Band minimum with Rashba spin–orbit coupling, in a hexagonal lattice with plane group p6

A spin-½ particle in the infinite plane has H = p² + 0.8 p₁σy − 0.8 p₂σx + V, where p₁ and p₂ are the components of −i∇ along ∇x and across it (on the side of ∇y), and

V = −C₁ + 0.6 C₂ − 0.4 C₃
C₁ = cos 2x + cos 2y + cos(2x − 2y)
C₂ = cos(3x − y) + cos(2x − 3y) + cos(x + 2y)
C₃ = cos(3x − 2y) + cos(2x + y) + cos(x − 3y)

The coordinates are the phases bᵢ·r of the cell's reciprocal basis, so ∇² = ∂x² + ∂x∂y + ∂y², with energies in units of ħ²b₁²/2m. Reciprocal vectors G = (h, j) have integer entries, and |G|² = h² + hj + j². Bound its least energy E₁ over all Bloch vectors.

Bounds are rounded outwards (lower ones down, upper ones up), and squared distances and the terms in a sum's upper bound are rounded up. Percentages come from the printed numbers.

Term by term V ≥ −(1×3 + 0.6×3 + 0.4×3) = −6, and subdividing the cell proves V ≥ v = −3.21. First bound E₀, the least energy of p² + V, whose eigenfunction is positive and so fully symmetric.

function | t = p² | mean square
f₁ = 1 | 0 | 1
f₂ = cos 2x + cos 2y + cos(2x − 2y) | 4 | 3/2
f₃ = cos(3x − y) + cos(2x − 3y) + cos(x + 2y) | 7 | 3/2
f₄ = cos(3x − 2y) + cos(2x + y) + cos(x − 3y) | 7 | 3/2

C₁f₁ = f₂
C₂f₁ = f₃
C₃f₁ = f₄
Vf₁ = −f₂ + 0.6 f₃ − 0.4 f₄

So f₁ has energy θ = 0, and squared couplings (after normalization) w₂ = 1²×(3/2) = 1.5, w₃ = 0.6²×(3/2) = 0.54 and w₄ = 0.4²×(3/2) = 0.24. Orthogonal to f₁, p² + V ≥ t + v ≥ 1 − 3.21 = −2.21. By the Schur complement, any E below −2.21 with Σ w/(t + v − E) ≤ θ − E is a lower bound. At E = −2.211 the sum is 1.5/3.001 + 0.78/6.001 ≤ 0.4999 + 0.1300 = 0.6299, and θ − E = 2.211, so E₀ ≥ −2.211. V averages −1 in f₂, so f₁ + u f₂ has energy (−3 u + 4.5 u²)/(1 + 1.5 u²), and u = 0.29 gives E₀ ≤ −0.436. More functions give −0.5599 ≤ E₀ ≤ −0.5598.

Without V the least energy is min [p² − 0.8 |p|] = −0.16, so E₁ ≥ −3.370. Multiplying the minimizing spinor plane wave by that eigenfunction gives E₁ ≤ E₀ − 0.16 ≤ −0.719. Completing squares, H = (p₁ + 0.4σy)² + (p₂ − 0.4σx)² − 0.32 + V. A gauge field, even a matrix one, can't bring the kinetic energy below that of the spinor's modulus, so this diamagnetic inequality gives E₁ ≥ E₀ − 0.32 ≥ −0.880. Or give a share s of p² to the spin terms and the rest to V, and add the two parts' least energies. These rows include the best of s = 0.1, 0.2, …, 0.9:

s | spin part ≥ | lattice part ≥ | E₁ ≥
0.2 | −0.800 | −0.710 | −1.510
0.4 | −0.400 | −0.939 | −1.339
0.6 | −0.267 | −1.290 | −1.557

V's symmetries, with the spin turned to match, and time reversal leave 1/6 of the zone, a triangle with corners Γ = (0, 0), K′ = (2/3, −1/3) and K = (1/3, 1/3). Keep 374 spinor waves, and use H ≥ p² − 0.8 |p| − 3.21 on the rest, with |p| ≥ |G| − max |k|, in a Schur complement at energy 0.4, to get a lower matrix. Cut the domain into cells, and let μ be the lower matrix's least eigenvalue at k, which is at most the lowest band there. For any point c, μ − |k − c|² is concave in k, so its least value at the corners bounds the whole cell. With rounded entries, eight triangles give E₁ ≥ −0.803:

corners | μ there | c | squared distance to c | least difference
Γ, (1/3, −1/6), (1/6, 1/6) | −0.684, −0.769, −0.769 | (0.25, 0) | 0.063, 0.021, 0.021 | −0.790
(1/6, 1/6), (1/3, −1/6), (1/3, 1/12) | −0.769, −0.769, −0.778 | (0.29, 0) | 0.023, 0.023, 0.013 | −0.792
(1/6, 1/6), (1/3, 1/12), K | −0.769, −0.778, −0.786 | (0.29, 0.25) | 0.033, 0.023, 0.013 | −0.802
(1/3, −1/6), (1/2, −1/4), (1/2, 0) | −0.769, −0.783, −0.772 | (0.47, −0.13) | 0.026, 0.012, 0.022 | −0.795
(1/3, −1/6), (1/2, 0), (1/3, 1/12) | −0.769, −0.772, −0.778 | (0.39, −0.05) | 0.024, 0.021, 0.014 | −0.793
(1/3, 1/12), (5/12, 1/6), K | −0.778, −0.782, −0.786 | (0.33, 0.22) | 0.019, 0.006, 0.014 | −0.800
(1/3, 1/12), (1/2, 0), (5/12, 1/6) | −0.778, −0.772, −0.782 | (0.39, 0.12) | 0.007, 0.014, 0.005 | −0.787
(1/2, −1/4), K′, (1/2, 0) | −0.783, −0.786, −0.772 | (0.6, −0.19) | 0.020, 0.016, 0.028 | −0.803

Ritz's value at K′ gives E₁ ≤ −0.785446. The slack is the distance to the best upper bound, as a share of E₀ − E₁ ≈ 0.226. Now bisect the worst cell repeatedly, each half keeping its parent's bound if that is better. Here the corner values and distances aren't rounded.

method | E₁ ≥ | slack | time
diamagnetic | −0.880 | 42% | –
sharing, s = 0.4 | −1.339 | 245% | –
one triangle | −0.873 | 39% | 0.2 s
eight triangles | −0.800 | 6.4% | 2.6 s
30 triangles | −0.7875 | 0.91% | 7.8 s
120 triangles | −0.785450 | 0.0018% | 33 s

So −0.785450 ≤ E₁ ≤ −0.785446. At Γ the band is at least −0.684, so the minimum isn't there. The spin terms gain between 1.40 and 1.42 times what they do without V. At other couplings:

spin–orbit terms times | E₀ − E₁ | without V | a near-best k
0.5 | [0.052, 0.054] | 0.040 | (0.15, 0.08)
1 | [0.225, 0.226] | 0.160 | (0.67, −0.33)
1.5 | [0.513, 0.514] | 0.360 | (0.33, 0.33)